Hydrogen in a lens-shaped cavity and an electric field

Hard paraboloids keep an electron to r + z < 8 and r − z < 12, with H = −½∇² − 1/r − 0.05z, in atomic units. Enclose E, the lowest level with L_z = 1, in the 3D continuum.

Bounds are rounded outwards (lower ones down, upper ones up), as are the least and greatest ratios before they are added. Gaps come from the printed numbers.

The cavity runs from z = −6 to 4, so the free atom gives E ≥ −0.125 − 0.2.

With ξ = r + z, η = r − z and ψ = (x + iy) f(ξ)g(η), r(H − ε)ψ/ψ = α(ξ) + β(η) − 1, where
  αf = −ξf″ − 2f′ + (−0.0125ξ² − ½εξ)f,
  βg = −ηg″ − 2g′ + (0.0125η² − ½εη)g.
For positive f and g that vanish at the wall, min α + min β ≥ 1 proves E ≥ ε, and max α + max β ≤ 1 proves E ≤ ε, since (H − ε)ψ/ψ then has one sign (Barta). Put ξ = 8t in f and η = 12t in g, with derivatives in t from now on. When a quotient's numerator and denominator are expanded in t^j(1 − t)^(n − j), it is a weighted mean of the ratios of their coefficients.

At ε = −0.09:
  αf = −0.125t f″ − 0.25f′ + (0.36t − 0.8t²)f, and a finite α needs f″(1) = −2f′(1),
  f = (1 − t)(4 − 3t + 2t² − t³) = 4 − 7t + 5t² − 3t³ + t⁴,
  α = (1.75 − 0.56t − 1.78t² + 3.12t³ − 1.96t⁴ + 0.8t⁵)/(4 − 3t + 2t² − t³),
  with ratios 1.75/4 ≈ 0.438, 8.19/17 ≈ 0.482, 13.48/30 ≈ 0.449, 11.92/27 ≈ 0.441, 5.45/12 ≈ 0.454, 1.37/2 ≈ 0.685.
  βg = −(1/12)t g″ − (1/6)g′ + (0.54t + 1.8t²)g, and a finite β needs g″(1) = −2g′(1),
  g = (1 − t)(12 − 30t + 31t² − 15t³ + 3t⁴) = 12 − 42t + 61t² − 46t³ + 18t⁴ − 3t⁵,
  β = (7 − 17.02t + 27.9t² − 44.76t³ + 47.7t⁴ − 25.38t⁵ + 5.4t⁶)/(12 − 30t + 31t² − 15t³ + 3t⁴),
  with ratios 7/12 ≈ 0.583, 24.98/42 ≈ 0.595, 47.8/61 ≈ 0.784, 36.64/49 ≈ 0.748, 15.62/24 ≈ 0.651, 4.24/7 ≈ 0.606, 0.84/1 ≈ 0.840.
Since 0.43 + 0.58 > 1, E ≥ −0.09.

At ε = −0.03:
  αf = −0.125t f″ − 0.25f′ + (0.12t − 0.8t²)f,
  f = (1 − t)(9 − 5t + 4t² − 4t³ + t⁴) = 9 − 14t + 9t² − 8t³ + 5t⁴ − t⁵,
  α = (3.5 − 2.17t + 0.95t² + 0.73t³ − 3.68t⁴ + 3.32t⁵ − 0.8t⁶)/(9 − 5t + 4t² − 4t³ + t⁴),
  with ratios 3.5/9 ≈ 0.389, 18.83/49 ≈ 0.384, 42.6/114 ≈ 0.374, 52.83/142 ≈ 0.372, 35.01/98 ≈ 0.357, 12.1/35 ≈ 0.346, 1.85/5 ≈ 0.370.
  βg = −(1/12)t g″ − (1/6)g′ + (0.18t + 1.8t²)g,
  g = (1 − t)(11 − 28t + 31t² − 17t³ + 4t⁴) = 11 − 39t + 59t² − 48t³ + 21t⁴ − 4t⁵,
  β = (6.5 − 21.02t + 39.76t² − 54.82t³ + 52.74t⁴ − 29.88t⁵ + 7.2t⁶)/(11 − 28t + 31t² − 17t³ + 4t⁴),
  with ratios 6.5/11 ≈ 0.591, 17.98/38 ≈ 0.473, 32.16/56 ≈ 0.574, 24.02/47 ≈ 0.511, 14.14/24 ≈ 0.589, 4.08/7 ≈ 0.583, 0.48/1 ≈ 0.480.
Since 0.39 + 0.60 < 1, E ≤ −0.03.

Polynomials fitted to flatten α and β do better, and are checked exactly. Numerical solutions guide the fits and each ε. The ranges are taken at ε ≈ E, and gaps are relative to the free level's binding 1/8. Degrees 2 and 3 gave no enclosure.
degree | range of α | range of β | lower | upper | relative gap | seconds
4 | 0.048 | 0.16 | −0.15 | −0.01 | 1.1 | 0.2
6 | 7.2e-4 | 0.011 | −0.0594 | −0.0548 | 0.037 | 0.1
8 | 2.0e-6 | 1.8e-4 | −0.057695 | −0.057629 | 5.3e-4 | 0.1
11 | 1.4e-9 | 1.2e-6 | −0.05766240 | −0.05766196 | 3.5e-6 | 0.2
15 | 5.4e-13 | 2.2e-10 | −0.057662181045 | −0.057662180962 | 6.6e-10 | 0.3
α and β approach the separation constants 0.4148 and 0.5852 (uncertified).

Varying the coefficient of z:
coefficient of z | lower | upper
0.05 | −0.13042 | −0.13041
0 | −0.07406 | −0.07405
−0.05 | −0.05767 | −0.05766
−0.1 | −0.07061 | −0.07060
E is concave in that coefficient, so at −0.05 the chords give −0.33 ≤ ⟨z⟩ ≤ 0.26.